Temple and Schur bounds for Cu₄Gd as a 5-site fragment of the triangular lattice

Sites 1, 2, 3, 4 are Cu²⁺ (s = 1/2); site 5 is Gd³⁺ (s = 7/2). H = Σ J Sᵢ·Sⱼ over 5 bonds (model values, cm⁻¹):
J = 40 on 1–3, 3–4
J = 20 on 1–4, 2–3
J = −6 on 4–5
Bound E(S), the lowest energy of total spin S, and find the ground state's spin.

Bounds are rounded outwards (lower ones down, upper ones up), and the squared elements w and the terms of Schur's sum are rounded up. Errors and differences come from the printed numbers.

With S(…) summing spins, H is H₀ = 20 S₁·S₄ + 40 S(1,4)·S₃ plus V = 20 S₂·S₃ − 6 S₄·S₅. If S(1,4), S(1,3,4) and S(1,3,4,5) have spins a, b and c, H₀ has Kambe's levels ε = −10 a(a+1) + 20 b(b+1) − 30. Piece by piece,
  20 S₂·S₃ ≥ −20×(1/2)×(1/2 + 1) = −15
  −6 S₄·S₅ ≥ −6×(1/2)×(7/2) = −10.5
So V ≥ −15 − 10.5 = −25.5.

By Weyl, a sector's nth level is at least its nth ε − 25.5; ρ is this bound for n = 2. Its first Kambe state has ⟨H⟩ = η ≥ E, where each bond of V adds J × projection factors × the dot product of the groups it joins. V's squared elements w to other states follow from 6j symbols, and only nonzero ones are listed. Temple gives E ≥ η − Σw/(ρ − η) if η < ρ. The Schur complement gives E ≥ L if L < ρ and Σ w/(ε − 25.5 − L) ≤ η − L.

S = 9/2, 4 multiplets: (a, b, c) = (1, 1/2, 4) at ε = −35, (0, 1/2, 4) at −15, (1, 3/2, 4) at 25, (1, 3/2, 5) at 25.
  η = −35 + 20×(−1/24)×2 − 6×(2/3)×(7/4) = −131/3, between −43.667 and −43.666, and ρ = −40.5.
  To (0, 1/2, 4) at −15: w = 6²×49/48 = 36.75
  To (1, 3/2, 4) at 25: w = (20 + 5×6)²×7/180 < 97.23
  To (1, 3/2, 5) at 25: w = 20²×11/60 < 73.34
  Temple: E ≥ −43.667 − 207.32/3.166 ≥ −109.16, worse than Weyl's −60.5.
  Schur: L = −50.68 works, as 36.75/10.18 + 97.23/50.18 + 73.34/50.18 ≤ 3.611 + 1.938 + 1.462 = 7.011 ≤ 7.013.

S = 5/2, 4 multiplets: (a, b, c) = (1, 1/2, 3) at ε = −35, (0, 1/2, 3) at −15, (1, 3/2, 2) at 25, (1, 3/2, 3) at 25.
  η = −35 + 20×(1/24)×(−2) − 6×(2/3)×(−9/4) = −83/3, between −27.667 and −27.666, and ρ = −40.5.
  To (0, 1/2, 3) at −15: w = 6²×27/16 = 60.75
  To (1, 3/2, 2) at 25: w = 20²×5/36 < 55.56
  To (1, 3/2, 3) at 25: w = (20 − 3×6)²×1/12 < 0.3334
  Temple fails, as η ≥ ρ.
  Schur: L = −44.43 works, as 60.75/3.93 + 55.56/43.93 + 0.3334/43.93 ≤ 15.459 + 1.265 + 0.008 = 16.732 ≤ 16.763.

S = 7/2, 6 multiplets: (a, b, c) = (1, 1/2, 3) at ε = −35, (1, 1/2, 4) at −35, (0, 1/2, 3) at −15, (0, 1/2, 4) at −15, …
  η = −35 + 20×(1/24)×(3/2) − 6×(2/3)×(−9/4) = −24.75. The lowest ε is degenerate, so Weyl's E ≥ −60.5 stands.

Diagonalization certifies −47.109 ≤ E(9/2) ≤ −47.108. Errors from that upper end, relative to η − E ≈ −43.666 + 47.108 = 3.442, with Schur and Ritz keeping the lowest Kambe states exactly:
  Weyl: ≥ −60.5 (389%)
  Temple: ≥ −109.16 (1803%)
  1 state: ≥ −50.68 (104%), ≤ −43.666 (100%)
  2 states: ≥ −47.72 (18%), ≤ −44.72 (69%)
Second-order perturbation theory, −43.666 − 36.75/20 − 97.23/60 − 73.34/60 ≈ −48.35, is too low by 36% of η − E.

For other spins Weyl gives E(11/2) ≥ −0.5 from (1, 3/2, 5), E(3/2) ≥ −0.5 from (1, 3/2, 2). That leaves S = 7/2 and 9/2 open. With every sector diagonalized, E(9/2) ≤ −47.108 and any other spin has E ≥ −44.512, so 9/2 is lowest, by at least 2.596 cm⁻¹.